Bottom of the lowest band, from local energies, in a centred rectangular lattice with plane group c2mm

A particle in the infinite continuum has H = −∇² + V, where

V = 6 C₁ + 5 C₂
C₁ = cos x cos y
C₂ = cos 2x cos 2y

The coordinates are the phases bᵢ·r of the conventional cell's reciprocal basis, so ∇² = ∂x² + 0.5∂y², with energies in units of ħ²b₁²/2m. Reciprocal vectors G = (h, j) have integer entries with h + j even, and |G|² = h² + 0.5j². Bound the least energy E₀, which is measured from V's mean.

Bounds are rounded outwards (lower ones down, upper ones up). Percentages come from the printed numbers.

Term by term V ≥ −(6×1 + 5×1) = −11, and subdividing the cell proves V ≥ v = −5.91. To improve on E₀ ≥ −5.91, write H = (∇ + ∇S)†·(∇ + ∇S) + ε, with S real and periodic. Here ε = V + ∇²S − |∇S|² is the local energy of exp(−S). The first term is nonnegative and annihilates exp(−S), so min ε ≤ E₀ ≤ max ε (Barta).

Build S from C₁ and C₂. Each symmetrized wave C below has −∇²C = tC, so its coefficient in ∇Cᵢ·∇Cⱼ is that in CᵢCⱼ times (tᵢ + tⱼ − t)/2.

wave | t | size at most
C₁ | 1.5 | 1
C₂ | 6 | 1
C₃ = cos 2y | 2 | 1
C₄ = cos 2x | 4 | 1
C₅ = cos x cos 3y | 5.5 | 1
C₆ = cos 4y | 8 | 1
C₇ = cos 3x cos y | 9.5 | 1
C₈ = cos 3x cos 3y | 13.5 | 1
C₉ = cos 4x | 16 | 1
C₁₀ = cos 4x cos 4y | 24 | 1

C₁² = 1/4 + (1/4) C₃ + (1/4) C₄ + (1/4) C₂, so |∇C₁|² = 3/8 + (1/8) C₃ − (1/8) C₄ − (3/8) C₂
C₁C₂ = (1/4) C₁ + (1/4) C₅ + (1/4) C₇ + (1/4) C₈, so ∇C₁·∇C₂ = (3/4) C₁ + (1/4) C₅ − (1/4) C₇ − (3/4) C₈
C₂² = 1/4 + (1/4) C₆ + (1/4) C₉ + (1/4) C₁₀, so |∇C₂|² = 3/2 + (1/2) C₆ − (1/2) C₉ − (3/2) C₁₀

For S = s₁C₁ + s₂C₂, ε has mean −0.375 s₁² − 1.5 s₂², and its terms include C₁ times 6 − 1.5 s₁ − 1.5 s₁s₂ and C₂ times 5 − 6 s₂ + 0.375 s₁².

The coefficients 4 and 5/6 would make ∇²S cancel V. Tuned for a term-by-term estimate, S = 0.4 C₁ + 0.7 C₂ gives
ε = −0.795 + 4.98 C₁ + 0.86 C₂ − 0.02 C₃ + 0.02 C₄ − 0.14 C₅ − 0.245 C₆ + 0.14 C₇ + 0.42 C₈ + 0.245 C₉ + 0.735 C₁₀.
The waves add up to at most 7.805 in size, so E₀ ≥ −8.60, which is no better than v.

Tuned for the true minimum, S = 1.1 C₁ + 0.54 C₂ gives
ε = −0.89115 + 3.459 C₁ + 2.21375 C₂ − 0.15125 C₃ + 0.15125 C₄ − 0.297 C₅ − 0.1458 C₆ + 0.297 C₇ + 0.891 C₈ + 0.1458 C₉ + 0.4374 C₁₀.
Subdivision proves −3.17 ≤ ε ≤ 6.2 everywhere.

Since min ε is concave in S, it can be maximized numerically, and then proved by subdivision. The listed waves join S in order of their terms' sizes in the last ε above. The shortfall is measured from the upper end of −2.6157 ≤ E₀ ≤ −2.6156, which Ritz's method and a Schur complement give in 475 fully symmetric functions (the ground state is positive, so it has that symmetry).

waves in S | rounded coefficients of C₁, C₂ | E₀ ≥ | relative shortfall | time
C₁ and C₂ | 1.1, 0.55 | −3.117 | 19% | 38 ms
+ C₈, C₁₀ | 1.4, 0.69 | −2.891 | 11% | 64 ms
+ C₃, C₅, C₇ | 1.5, 0.71 | −2.806 | 7.3% | 88 ms
+ C₄, C₆, C₉ | 1.5, 0.71 | −2.716 | 3.8% | 0.2 s
+ 10 more from the previous row's ε | 1.7, 0.77 | −2.652 | 1.4% | 1.3 s
+ 20 more from the previous row's ε | 1.8, 0.82 | −2.629 | 0.51% | 2.2 s

Add one wave to C₁ and C₂ and optimize again, for six of the eight others. C₃ with a rounded coefficient of −0.040 gives E₀ ≥ −3.046 (removing 14% of the shortfall), C₄ with −0.053 gives −3.089 (5.6%) and C₁₀ with 0.0077 gives −3.054 (13%). C₅, C₇ and C₈ each remove little or nothing.

Second-order perturbation theory gives −6²×(1/4)/1.5 − 5²×(1/4)/6 ≈ −7.042, which is provably too low, by about 169% of |E₀|.